Barta's bound for the XY model on a 9-site fragment of the body-centred cubic lattice

For 9 spins 1/2, H = Σ (SᵢˣSⱼˣ + SᵢʸSⱼʸ) over 14 bonds: 1–3, 1–4, 2–3, 2–4, 3–5, 3–6, 3–7, 3–8, 4–7, 4–8, 5–9, 6–9, 7–9, 8–9. Bound the lowest energy E with total Sᶻ = 1/2, and the step from E to the lowest energy with Sᶻ = 3/2.

Bounds are rounded outwards (lower ones down, upper ones up) unless marked “about”, and the stars' minima are rounded down. Errors and the step's range come from the printed bounds.

Rotating the sublattice {3,4,9} by π about z (Marshall) makes every exchange element −1/2, so E ≥ min Hψ/ψ for any ψ > 0 on the 126 configurations with 4 spins down. If a counts antiparallel bonds, ψ = 1 has Hψ/ψ = −0.5a. As a is at most 12 and averages 14×2×4×5/(9×8) = 70/9, −6 ≤ E ≤ −3.888.

Take ψ = tᵃ with t = 1.11. Exchanging an antiparallel bond's spins adds −½t^(the change in a) to the diagonal energy. The worst configuration at each a:
a | configurations | down spins of the worst | Hψ/ψ
12 | 4 | {1,3,4,9} | −½(t⁻² + 2t⁻³ + 5t⁻⁴ + 4t⁻⁵) ≥ −3.971
11 | 2 | {3,4,7,9} | −½(4t⁻² + 2t⁻³ + 4t⁻⁴ + t⁻⁵) ≥ −3.969
10 | 8 | {3,4,5,6} | −½(2t² + 2t⁻¹ + 2t⁻² + 2t⁻³ + 2t⁻⁴) ≥ −4.335
9 | 20 | {4,5,6,7} | −½(2t + 4 + t⁻¹ + 2t⁻²) ≥ −4.373
8 | 29 | {1,3,7,8} | −½(3t² + 2t + 1 + 2t⁻¹) ≥ −4.360
7 | 44 | {1,3,5,7} | −½(t³ + 4t² + 2t) ≥ −4.259
6 | 15 | {4,7,8,9} | −½(2t⁵ + 4t²) ≥ −4.150
5 | 4 | {1,2,4,7} | −½(t⁵ + t³ + 2t² + t) ≥ −3.314
So E ≥ −4.373. Raising t worsens the row a = 8, and lowering it a = 9. Numerically, those values of a hold 24% and 21% of the true state's weight.

For comparison, a star of d bonds with Sᶻ = m has its lowest level at −Δ/4 − ½√((d+1)²/4 + (Δ² − 1)m²) if |m| ≤ (d − 1)/2, where Δ = 0 is the zz coupling. Its polarized states, at Δd/4, lie higher. H is the sum of the stars of 4 and 6 bonds around {3,4,9}, with the minima −½√(2.5² − 1×0.5²) and −½√(3.5² − 1×0.5²), so E ≥ −2×1.225 − 1.733 = −4.183.

The eigenvector certifies −4.03820 ≤ E ≤ −4.03819. Barta's and Rayleigh's bounds, each optimized, with parameters counted after symmetry and errors relative to that upper end:
  tᵃ (1 parameter): −4.370 (8.2%) and −4.014 (0.60%)
  a factor per bond and site (7 parameters): −4.156 (2.9%) and −4.0320 (0.15%)
  + pairs at distance 2 (10 parameters): −4.071 (0.81%) and −4.03780 (0.0097%)
  + all pairs (10 parameters): −4.071 (0.81%) and −4.03780 (0.0097%)
Rayleigh's best t is about 1.115, and at its unrounded value Barta's bound is about −4.376.

With 3 spins down, such functions give [−3.77, −3.7034]. So by them alone the step lies between −3.77 + 4.0378 = 0.2678 and −3.7034 + 4.071 = 0.3676. That sector's eigenvector certifies [−3.70570, −3.70569], and the two eigenvectors narrow the difference to [0.33249, 0.33251].